Two strictly correlated electrons in a dot of 11 squares

In the continuous plane, the density ρ is constant on unit squares, listed with their lowest corners: A (2,0) 0.15, B (3,0) 0.1, C (2,1) 0.25, D (1,2) 0.25, E (2,2) 0.5, F (0,3) 0.1, G (1,3) 0.2, H (2,3) 0.25, J (2,4) 0.1, K (2,5) 0.05, L (2,6) 0.05. Pairs at distance d repel with w = 1/d. V is the least mean repulsion of any plan, a joint distribution of the 2 positions with density ρ.

Bounds on V are rounded outwards (lower ones down, upper ones up). Gaps come from the printed numbers.

With ∫rρ = (4.45, 5.35) and ∫r²ρ ≈ 28.73, the mean d² of a pair is at most about 2(28.73 − 48.43/2) = 9.03, which would need a fixed centre of mass. As w is falling and convex in d², V ≥ 0.332.

A plan on cell centres becomes a continuous one, with the same distances, when all particles slide together across their cells. This one gives V ≤ 0.493:
probability | cells | d² | repulsion, rounded
0.15 | AE | 4 | 0.500
0.1 | BD | 8 | 0.354
0.15 | CG | 5 | 0.447
0.1 | CH | 4 | 0.500
0.15 | DH | 2 | 0.707
0.1 | EF | 5 | 0.447
0.05 | EG | 2 | 0.707
0.1 | EJ | 4 | 0.500
0.05 | EK | 9 | 0.333
0.05 | EL | 16 | 0.250

For a lower bound, take any plan and round each coordinate up or down at random, independently and without bias, to a mesh of spacing h. That adds a variance of h²/6 on average, so if w″ ≤ κ the repulsion rises by at most κh²/6 for each pair and axis, or κh²/3 in all. Lowering 1/d to (3c² − d²)/(2c³) for d < c makes κ = 2/c³. Whatever the plan, each cell's weight goes equally to its corners, giving node occupations m. So for any potential u on the nodes, the rounded plan costs at least the mesh bound, Σmu + min(repulsion − Σu), minimized over all their configurations. For h = 1 and c = 2.3, with an optimal u rounded:
y = 0, x = 2, 3, 4: m = 0.0375, 0.0625, 0.025; u = 0.096, 0.079, 0.04
y = 1, x = 2, 3, 4: m = 0.1, 0.125, 0.025; u = 0.227, 0.209, 0.116
y = 2, x = 1, 2, 3: m = 0.0625, 0.25, 0.1875; u = 0.251, 0.374, 0.333
y = 3, x = 0, 1, 2, 3: m = 0.025, 0.1375, 0.3, 0.1875; u = 0.137, 0.292, 0.415, 0.374
y = 4, x = 0, 1, 2, 3: m = 0.025, 0.075, 0.1375, 0.0875; u = 0.12, 0.199, 0.284, 0.251
y = 5, x = 2, 3: m = 0.0375, 0.0375; u = 0.137, 0.12
y = 6, x = 2, 3: m = 0.025, 0.025; u = 0.054, 0.046
y = 7, x = 2, 3: m = 0.0125, 0.0125; u = 0.004, 0
Rounded down, Σmu is 0.5622 and the minimum is −0.1785, with particles at (3, 2) and (1, 4).

Finer meshes, with upper bounds from sliding plans across cells of side h (the best of which stands for V in gap/V), give
h | nodes | c | mesh bound | κh²/3, rounded up | V ≥ | V ≤ | gap/V | time
1 | 23 | 2.3 | 0.383 | 0.055 | 0.328 | 0.493 | 39% | 0.02 s
1/2 | 67 | 2.2 | 0.404 | 0.016 | 0.388 | 0.432 | 10% | 0.03 s
1/3 | 133 | 2.1 | 0.4104 | 0.0080 | 0.4024 | 0.4238 | 5.1% | 0.05 s
1/4 | 221 | 2 | 0.4142 | 0.0053 | 0.4089 | 0.4215 | 3.0% | 0.1 s
1/6 | 463 | 1.9 | 0.4165 | 0.0027 | 0.4138 | 0.4197 | 1.4% | 0.4 s
1/8 | 793 | 1.9 | 0.4169 | 0.0016 | 0.4153 | 0.4191 | 0.91% | 1 s

Averages over the finest plan (uncertified):
one electron in | its partner's position | distance
A, around (2.5, 0.5) | (2.3, 3.0) | 2.6
B, around (3.5, 0.5) | (1.8, 2.7) | 2.8
C, around (2.5, 1.5) | (2.0, 3.6) | 2.3
D, around (1.5, 2.5) | (3.1, 2.6) | 2.3
E, around (2.5, 2.5) | (1.8, 3.3) | 2.6
F, around (0.5, 3.5) | (2.7, 2.5) | 2.4
G, around (1.5, 3.5) | (2.7, 1.7) | 2.2
H, around (2.5, 3.5) | (2.1, 1.5) | 2.2
J, around (2.5, 4.5) | (2.1, 2.2) | 2.4
K, around (2.5, 5.5) | (2.2, 2.4) | 3.2
L, around (2.5, 6.5) | (2.3, 2.6) | 4.0